Stability against breakup of ⁹Be μ⁻ μ⁻ e⁻ e⁻

Five point charges move in continuous three-dimensional space, with H = Σ pᵢ²/2mᵢ + Σᵢ<ⱼ qᵢqⱼ/rᵢⱼ and ħ = 1. Particles 1 to 5 are ⁹Be, μ⁻, μ⁻, e⁻, e⁻, with charges +4, −1, −1, −1, −1 and masses 16424, 206.77, 206.77, 1, 1 in electron masses, so that energies are in hartree. Only Coulomb forces act, and nothing decays. E is the bottom of the spectrum, at zero total momentum, with identical particles symmetric in space. Labels such as 12 name groups of particles. Is there a bound state, and by how much?

All bounds are rounded outwards (lower ones down, upper ones up). Percentages come from the printed numbers and, except the first trial function's, are rounded down.

By the HVZ theorem the continuum starts at the lowest breakup into two fragments. A trial energy proves binding only against lower bounds on those. A fragment with no attraction counts as 0, and a pair with attraction −g/r and ν = 1/mᵢ + 1/mⱼ has −g²/(2ν). Triples are bounded below by a verified local energy (Barta) or by their pairs, and quadruples by a splitting into triples. Upper bounds come from Gaussians or from their own breakups. Rounded outwards:
12 (⁹Be μ⁻), 13: g = 4, ν = 1/16424 + 1/206.77, energy [−1633.60, −1633.59]
14 (⁹Be e⁻), 15: g = 4, ν = 1/16424 + 1, energy [−8.00, −7.99]
123 (⁹Be μ⁻ μ⁻): [−2792.41, −2787.46], at least 70% below its pair 12
124 (⁹Be μ⁻ e⁻), 125, 134, 135: [−1641.48, −1638.09], at least 0.27% below its pair 12
145 (⁹Be e⁻ e⁻): [−13.68, −13.65], at least 70% below its pair 14
1234 (⁹Be μ⁻ μ⁻ e⁻), 1235: [−2814.46, −2789.46]
1245 (⁹Be μ⁻ e⁻ e⁻), 1345: [−1644.31, −1640.87]

The breakups, up to symmetry, are:
fragments | their charges | energy
1234 + 5 | +1, −1 | [−2814.46, −2789.46]
123 + 45 | +2, −2 | [−2792.41, −2787.46]
1245 + 3 | +1, −1 | [−1644.31, −1640.87]
124 + 35 | +2, −2 | [−1641.48, −1638.09]
245 + 13 | −3, +3 | [−1633.60, −1633.59]
145 + 23 | +2, −2 | [−13.68, −13.65]
234 + 15 | −3, +3 | [−8.00, −7.99]
2345 + 1 | −4, +4 | 0
The threshold is in [−2814.46, −2789.46]. If the lowest breakup has oppositely charged fragments, their 1/r tail binds them. Here every breakup is of that type. So the system is bound whatever a trial function gives.

A first trial function is exp(−Σ aᵢⱼrᵢⱼ²), with a₁₂ = a₁₃ = 160000, a₁₄ = a₁₅ = 0.77 and the rest zero. Its kinetic energy is (3/2)Σaν ≈ (3/2)(2 × 160000 × 0.004897 + 2 × 0.77 × 1.000) ≈ 2353. Each ⟨1/r⟩ is √(8/(πΩ)), where Ω is the pair's resistance in a network of conductances aᵢⱼ: Ω₁₂ = Ω₁₃ = 6.250×10⁻⁶, Ω₁₄ = Ω₁₅ = 1.299, Ω₂₃ = 1.250×10⁻⁵, Ω₂₄ = Ω₂₅ = Ω₃₄ = Ω₃₅ = 1.299, Ω₄₅ = 2.597. The potential energy is −8 × 638.3 − 8 × 1.400 + 451.4 + 4 × 1.400 + 0.9902 ≈ −4660. The total, about −2307, is 18% short of −2814.46.

Sums of such Gaussians, symmetrized and with every aᵢⱼ locally optimized as a random search adds terms, under a growing cap on their widths, give in ball arithmetic the upper bounds U. Margins are relative, and rounded down.
Gaussians | U | margin below −2814.46 | below −2789.46 (no proof) | seconds
1 | −2503 | −11.1% | −10.3% | 0.1
4 | −2774 | −1.44% | −0.555% | 0.4
12 | −2789 | −0.905% | −0.0165% | 1.9
35 | −2790.24 | −0.861% | 0.0279% | 5.2
100 | −2790.35 | −0.857% | 0.0319% | 13
300 | −2790.36 | −0.857% | 0.0322% | 66

The system is bound, as argued above. But U doesn't get below −2814.46, so no least binding energy is proved. A separate splitting of H into triples gives E ≥ −2842.5, so the binding energy is at most 53.1.

In the last trial state (⟨1/r⟩ is rounded so as to raise the energy, and ⟨r⟩ is uncertified):
pairs | qᵢqⱼ | ⟨1/r⟩ | ⟨r⟩ | ⟨r⟩ of the pair alone
12, 13 | −4 | 752.89 | 0.00203 | 0.00184
14, 15 | −4 | 1.6886 | 0.928 | 0.375
23 | +1 | 448.20 | 0.00302 | –
24, 25, 34, 35 | +1 | 1.6887 | 0.928 | –
45 | +1 | 0.94659 | 1.42 | –